Ground-state conditions on ⟨Z⟩ for the spin-1/2 XYZ model in a field on a modulated honeycomb lattice, J = (1, 0.5, 0.5, 0.2), η = 0.8, Δ = 0.2, h = 0.8

Spins 1/2 with Pauli matrices X, Y, Z sit on an infinite honeycomb lattice with a periodic pattern of couplings. Its 2D cell has six sites (A1, A2, B1, B2, C1, C2), and C1(1,0) is C1 shifted by (1,0) cells. Each cell's nine bonds form four symmetry classes:
class 1, J₁ = 1: A1–B1, A2–B2 (making dimers)
class 2, J₂ = 0.5: A1–C1, A1–C1(1,0), A2–C2, A2–C2(1,0) (making chains)
class 3, J₃ = 0.5: B1–B2, B1–B2(−1,0) (making chains)
class 4, J₄ = 0.2: C1–C2(0,−1) (making dimers)
H = Σ J (XᵢXⱼ + η YᵢYⱼ + Δ ZᵢZⱼ) − h Σ Zᵢ counts each bond once, with η = 0.8, Δ = 0.2 and h = 0.8. Bound m(A), the mean of ⟨Z⟩ over the A sites, from both sides, for every periodic state that has the least energy per site, e.

Bounds and ranges are rounded outwards (lower ends down, upper ends up). Widths and percentages come from the printed numbers.

Let x₁, x₂, x₃, x₄ be the means of ⟨XX⟩ over each class, y₁, y₂, y₃, y₄ those of ⟨YY⟩ over each class, z₁, z₂, z₃, z₄ those of ⟨ZZ⟩ over each class and m(A), m(B), m(C) those of ⟨Z⟩ over each letter's sites. Then e = (1/3)x₁ + (1/3)x₂ + (1/6)x₃ + (1/30)x₄ + (4/15)y₁ + (4/15)y₂ + (2/15)y₃ + (2/75)y₄ + (1/15)z₁ + (1/15)z₂ + (1/30)z₃ + (1/150)z₄ − (4/15)m(A) − (4/15)m(B) − (4/15)m(C). A ground state is stationary, ⟨[H, O]⟩ = 0 for any local O. It is also stable, ⟨P†[H, P]⟩ ≥ 0, as no local operator P can lower its energy (Bratteli–Kishimoto–Robinson). Both conditions are linear in the state, so they survive averaging over symmetries.

Call A1 site 0 and its neighbours B1, C1, C1(1,0) sites 1 to 3. Then
  [H, X₀]/2i = −0.8 Y₀ + 0.2 Y₀Z₁ + 0.1 Y₀Z₂ + 0.1 Y₀Z₃ − 0.8 Z₀Y₁ − 0.4 Z₀Y₂ − 0.4 Z₀Y₃
  [H, Y₀]/2i = 0.8 X₀ − 0.2 X₀Z₁ − 0.1 X₀Z₂ − 0.1 X₀Z₃ + Z₀X₁ + 0.5 Z₀X₂ + 0.5 Z₀X₃
For P = aX₀ + ibY₀, stability reads a²(0.8 m(A) − 0.2 z₁ − 0.2 z₂ − 0.8 y₁ − 0.8 y₂) + 2ab(−0.8 + 0.2 m(B) + 0.2 m(C)) + b²(0.8 m(A) − 0.2 z₁ − 0.2 z₂ − x₁ − x₂) ≥ 0 for all real a and b. In particular a = ±b gives 1.6 m(A) − 0.4 z₁ − 0.4 z₂ − 0.8 y₁ − 0.8 y₂ − x₁ − x₂ − 1.6 + 0.4 m(B) + 0.4 m(C) ≥ 0 and 1.6 m(A) − 0.4 z₁ − 0.4 z₂ − 0.8 y₁ − 0.8 y₂ − x₁ − x₂ + 1.6 − 0.4 m(B) − 0.4 m(C) ≥ 0.
Stationarity of Y₀X₁, with equivalent strings merged and B2 as site 4, is
  m(A) − 0.8 m(B) + 0.8 x₁ − 0.8 y₁ − 0.2 ⟨X₀X₁Z₂⟩ + 0.2 ⟨Y₀Y₁Z₄⟩ − 0.8 ⟨Y₀Z₁Y₄⟩ + ⟨Z₀X₁X₂⟩ = 0.

Any state bounds e from above. These repeat a unit along the given cell vectors, perhaps with commuting or disjoint gates on top, so that interval arithmetic can evaluate them on the infinite lattice.
optimized unit | repeated by | e ≤
six unentangled spins | (1,0) (0,1) | −1.0292
six spins with 9 commuting gates exp(−iθSᶻSᶻ), one a bond, in local axes | (1,0) (0,1) | −1.1198
one 15-site and one 9-site cluster | (3,−1) (1,1) | −1.1236
two 12-site clusters joined by five 4-site gates | (2,0) (1,−2) | −1.1347

The matrix ⟨P†Q⟩ over any list of operators is positive semidefinite in every state. A ground state averaged over symmetries keeps its energy, so entries can be equated under translations and 4 point operations, and many vanish or coincide by spin symmetries and time reversal. Optimizing over the remaining entries, or moments, is a semidefinite program, whose dual certificate is verified in interval arithmetic. Lists are centred on A1, B1 and C1, with 1 included, and reach is the sum of an operator's sites' distances from the centre, in bonds. This positivity uses X, Y, Z to reach 2 (30+30+30); H's own bond strings to reach 1 (9+9+9); other Pauli strings on bonds to reach 1 (18+18+18); products of spins two steps apart to reach 2 (81+81+81). Stability uses X, Y, Z to reach 1 (12+12+12); bond strings to reach 1 (27+27+27). The equations come from those short products O of two listed operators whose commutator needs no new moment. Each row minimizes and maximizes m(A), and also e where no trial energy is assumed.
row | constraints | moments | equations | m(A) | width, of the possible 2 | e | seconds for m(A)
1 | positivity, and e at most the unentangled state's | 894 | 0 | −0.485 to 0.734 | 61% | ≥ −1.1690 | 1
2 | positivity, and e at most the best trial state's | 894 | 0 | −0.188 to 0.446 | 32% | ≥ −1.1690 | 1
3 | positivity and stationarity, with no trial state | 894 | 42 | −1.000 to 1.000 | 100% | −1.1683 to 1.1374 | 0.8
4 | row 3, and stability for P on one site | 894 | 42 | −0.465 to 0.991 | 73% | −1.1683 to −0.6266 | 0.9
5 | row 3, and stability for sums of one-site operators | 894 | 42 | −0.424 to 0.874 | 65% | −1.1683 to −0.6338 | 1
6 | row 5, with bond strings in those sums | 894 | 42 | −0.178 to 0.658 | 42% | −1.1679 to −0.7980 | 1
7 | row 6 without stationarity | 894 | 0 | −0.210 to 0.679 | 44% | −1.1684 to −0.7836 | 1
8 | row 6, and e at most the best trial state's | 894 | 42 | −0.026 to 0.319 | 17% | ≥ −1.1679 | 1
9 | row 8 with longer lists | 3231 | 186 | 0.016 to 0.284 | 13% | ≥ −1.1566 | 41

Row 9 takes X, Y, Z to reach 3 (57+57+57); H's own bond strings to reach 3 (27+27+27); three-spin products to reach 2 (81+81+81) for positivity and X, Y, Z to reach 2 (30+30+30) for stability. The trial energy alone (row 2) leaves a window of 0.634, stability and stationarity alone (row 6) leave 0.836, and together (row 8) they leave 0.345. With no wavefunction at all, the conditions prove e ≤ −0.7980, which is weaker than even the unentangled state.

The rows' certificates aren't printed. Row 9 gives the best lower bound on e, and a trial state the best upper one. So −1.1566 ≤ e ≤ −1.1347, which is 0.1055 to 0.1274 below the unentangled state's −1.0292. Diagonalizing 12 sites with periods (2,0) (1,−1) gives an uncertified −1.1488.
The result is 0.016 ≤ m(A) ≤ 0.284, from row 9. The unentangled state has 0.331, which is ruled out, and the best trial state has 0.164. Row 8 also bounds other symmetry-averaged means:
mean | proved range
x₁ | −0.912 to −0.627
x₂ | −0.753 to −0.357
x₃ | −0.780 to −0.246
XX on A1–B2 (2 steps apart) | 0.175 to 0.773
XX on A1–A1(1,0) (2 steps apart) | 0.088 to 0.811
XX on A1–A2(0,−1) (3 steps apart) | −0.955 to 0.855

At other fields, row 6 needs no trial state to give:
h | m(A) | e | width of e's range, relative to its lower end
0.2 | −0.338 to 0.569 | −1.0448 to −0.5442 | 48%
0.4 | −0.261 to 0.675 | −1.0700 to −0.5666 | 47%
0.6 | −0.210 to 0.700 | −1.1117 to −0.6638 | 40%
1 | −0.156 to 0.651 | −1.2364 to −0.9367 | 24%
1.2 | −0.140 to 0.757 | −1.3186 to −1.0754 | 18%
1.6 | 0.327 to 0.992 | −1.5368 to −1.4303 | 6.9%